Band minimum with Rashba spin–orbit coupling, in a square lattice with plane group p4gm

A spin-½ particle in the infinite plane has H = p² + 0.5 p₁σy − 0.5 p₂σx + V, where p₁ and p₂ are the components of −i∇ along ∇x and across it (on the side of ∇y), and

V = 1.5 C₁ − 0.5 C₂ − 0.6 C₃ − 0.4 C₄
C₁ = cos x cos y
C₂ = cos 2x + cos 2y
C₃ = sin 2x sin y − sin x sin 2y
C₄ = cos 3x cos y + cos x cos 3y

Lengths are in units of a/2π and energies of (2πħ/a)²/2m, for a square of side a. Reciprocal vectors G = (h, j) have integer entries, and |G|² = h² + j². Bound its least energy E₁ over all Bloch vectors.

Bounds are rounded outwards (lower ones down, upper ones up), and squared distances are rounded up. Percentages come from the printed numbers.

Term by term V ≥ −(1.5×1 + 0.5×2 + 0.6×2 + 0.4×2) = −4.5, and subdividing the cell proves V ≥ v = −2.17. First bound E₀, the least energy of p² + V, whose eigenfunction is positive and so fully symmetric.

function | t = p² | mean square
f₁ = 1 | 0 | 1
f₂ = cos x cos y | 2 | 1/4
f₃ = cos 2x + cos 2y | 4 | 1
f₄ = sin 2x sin y − sin x sin 2y | 5 | 1/2
f₅ = cos 2x cos 2y | 8 | 1/4
f₆ = cos 3x cos y + cos x cos 3y | 10 | 1/2
f₇ = sin 3x sin 2y − sin 2x sin 3y | 13 | 1/2
f₈ = cos 4x + cos 4y | 16 | 1
f₉ = cos 4x cos 2y + cos 2x cos 4y | 20 | 1/2

C₁f₁ = f₂
C₂f₁ = f₃
C₃f₁ = f₄
C₄f₁ = f₆
Vf₁ = 1.5 f₂ − 0.5 f₃ − 0.6 f₄ − 0.4 f₆
C₁f₂ = (1/4) f₁ + (1/4) f₃ + (1/4) f₅
C₂f₂ = f₂ + (1/2) f₆
C₃f₂ = −(1/4) f₄ + (1/4) f₇
C₄f₂ = (1/4) f₃ + (1/2) f₅ + (1/4) f₈ + (1/4) f₉
Vf₂ = 0.375 f₁ − 0.5 f₂ + 0.275 f₃ + 0.15 f₄ + 0.175 f₅ − 0.25 f₆ − 0.15 f₇ − 0.1 f₈ − 0.1 f₉

Orthogonal to f₁ and f₂, p² + V ≥ t + v ≥ 4 − 2.17 = 1.83. So E = −0.573 is a lower bound if the Schur complement of p² + V − E on f₁ and f₂ is nonnegative. Each other function lowers that by at most the product of its couplings over t + v − E, which leaves [[a, b], [b, c]], with
a = 0.573 − 0.25/2.403 − 0.18/3.403 − 0.08/8.403 ≥ 0.4065
c = 0.51825 − 0.075625/2.403 − 0.01125/3.403 − (49/6400)/6.403 − 0.03125/8.403 − 0.01125/11.403 − 0.01/14.403 − 0.005/18.403 ≥ 0.4766
|b| = |0.375 + 0.1375/2.403 + 0.045/3.403 − 0.05/8.403| ≤ 0.4395
As a > 0 and ac ≥ b², E₀ ≥ −0.573. From above, f₁ + u f₂ has energy (0.75 u + 0.375 u²)/(1 + 0.25 u²), and u = −0.83 gives E₀ ≤ −0.310. More functions give −0.45735 ≤ E₀ ≤ −0.45734.

Without V the least energy is min [p² − 0.5 |p|] = −0.0625, so E₁ ≥ −2.2325. Multiplying the minimizing spinor plane wave by that eigenfunction gives E₁ ≤ E₀ − 0.0625 ≤ −0.5198. Completing squares, H = (p₁ + 0.25σy)² + (p₂ − 0.25σx)² − 0.125 + V. A gauge field, even a matrix one, can't bring the kinetic energy below that of the spinor's modulus, so this diamagnetic inequality gives E₁ ≥ E₀ − 0.125 ≥ −0.5824. Or give a share s of p² to the spin terms and the rest to V, and add the two parts' least energies. These rows include the best of s = 0.1, 0.2, …, 0.9:

s | spin part ≥ | lattice part ≥ | E₁ ≥
0.1 | −0.6250 | −0.5062 | −1.1312
0.3 | −0.2084 | −0.6327 | −0.8411
0.5 | −0.1250 | −0.8125 | −0.9375

V's symmetries, with the spin turned to match, and time reversal leave 1/8 of the zone, a triangle with corners Γ = (0, 0), X = (1/2, 0) and M = (1/2, 1/2). Keep 218 spinor waves, and use H ≥ p² − 0.5 |p| − 2.17 on the rest, with |p| ≥ |G| − max |k|, in a Schur complement at energy 0.5, to get a lower matrix. Cut the domain into cells, and let μ be the lower matrix's least eigenvalue at k, which is at most the lowest band there. For any point c, μ − |k − c|² is concave in k, so its least value at the corners bounds the whole cell. With rounded entries, eight triangles give E₁ ≥ −0.5580:

corners | μ there | c | squared distance to c | least difference
Γ, (1/4, 0), (1/8, 1/8) | −0.5098, −0.5459, −0.5412 | (0.2, 0.05) | 0.0425, 0.0050, 0.0113 | −0.5525
(1/8, 1/8), (1/4, 0), (1/4, 1/4) | −0.5412, −0.5459, −0.5373 | (0.25, 0.11) | 0.0159, 0.0121, 0.0196 | −0.5580
(1/4, 0), (3/8, 1/8), (1/4, 1/8) | −0.5459, −0.5350, −0.5443 | (0.28, 0.06) | 0.0045, 0.0133, 0.0052 | −0.5504
(1/4, 0), X, (3/8, 1/8) | −0.5459, −0.5175, −0.5350 | (0.32, 0.01) | 0.0050, 0.0325, 0.0163 | −0.5513
(1/4, 1/8), (3/8, 1/8), (1/4, 1/4) | −0.5443, −0.5350, −0.5373 | (0.28, 0.16) | 0.0022, 0.0103, 0.0090 | −0.5465
(1/4, 1/4), (3/8, 1/8), (1/2, 1/4) | −0.5373, −0.5350, −0.4973 | (0.31, 0.19) | 0.0072, 0.0085, 0.0397 | −0.5445
(1/4, 1/4), (1/2, 1/4), M | −0.5373, −0.4973, −0.4414 | (0.3, 0.26) | 0.0026, 0.0401, 0.0976 | −0.5399
(3/8, 1/8), X, (1/2, 1/4) | −0.5350, −0.5175, −0.4973 | (0.4, 0.1) | 0.0013, 0.0200, 0.0325 | −0.5375

Ritz's value at about (0.264, 0), found by the bisection below, gives E₁ ≤ −0.545910. The slack is the distance to the best upper bound, as a share of E₀ − E₁ ≈ 0.0886. Now bisect the worst cell repeatedly, each half keeping its parent's bound if that is better. Here the corner values and distances aren't rounded.

method | E₁ ≥ | slack | time
diamagnetic | −0.5824 | 41% | –
sharing, s = 0.3 | −0.8411 | 333% | –
one triangle | −0.6065 | 68% | 76 ms
eight triangles | −0.5575 | 13% | 0.9 s
30 triangles | −0.54620 | 0.33% | 3.1 s
120 triangles | −0.545912 | 0.0023% | 12 s

So −0.545912 ≤ E₁ ≤ −0.545910. At Γ the band is at least −0.5098, so the minimum isn't there. The spin terms gain between 1.41 and 1.42 times what they do without V. At other couplings:

spin–orbit terms times | E₀ − E₁ | without V | a near-best k
0.5 | [0.0218, 0.0219] | 0.0156 | (0.13, 0)
1 | [0.0885, 0.0886] | 0.0625 | (0.26, 0)
1.5 | [0.2037, 0.2038] | 0.1406 | (0.42, 0)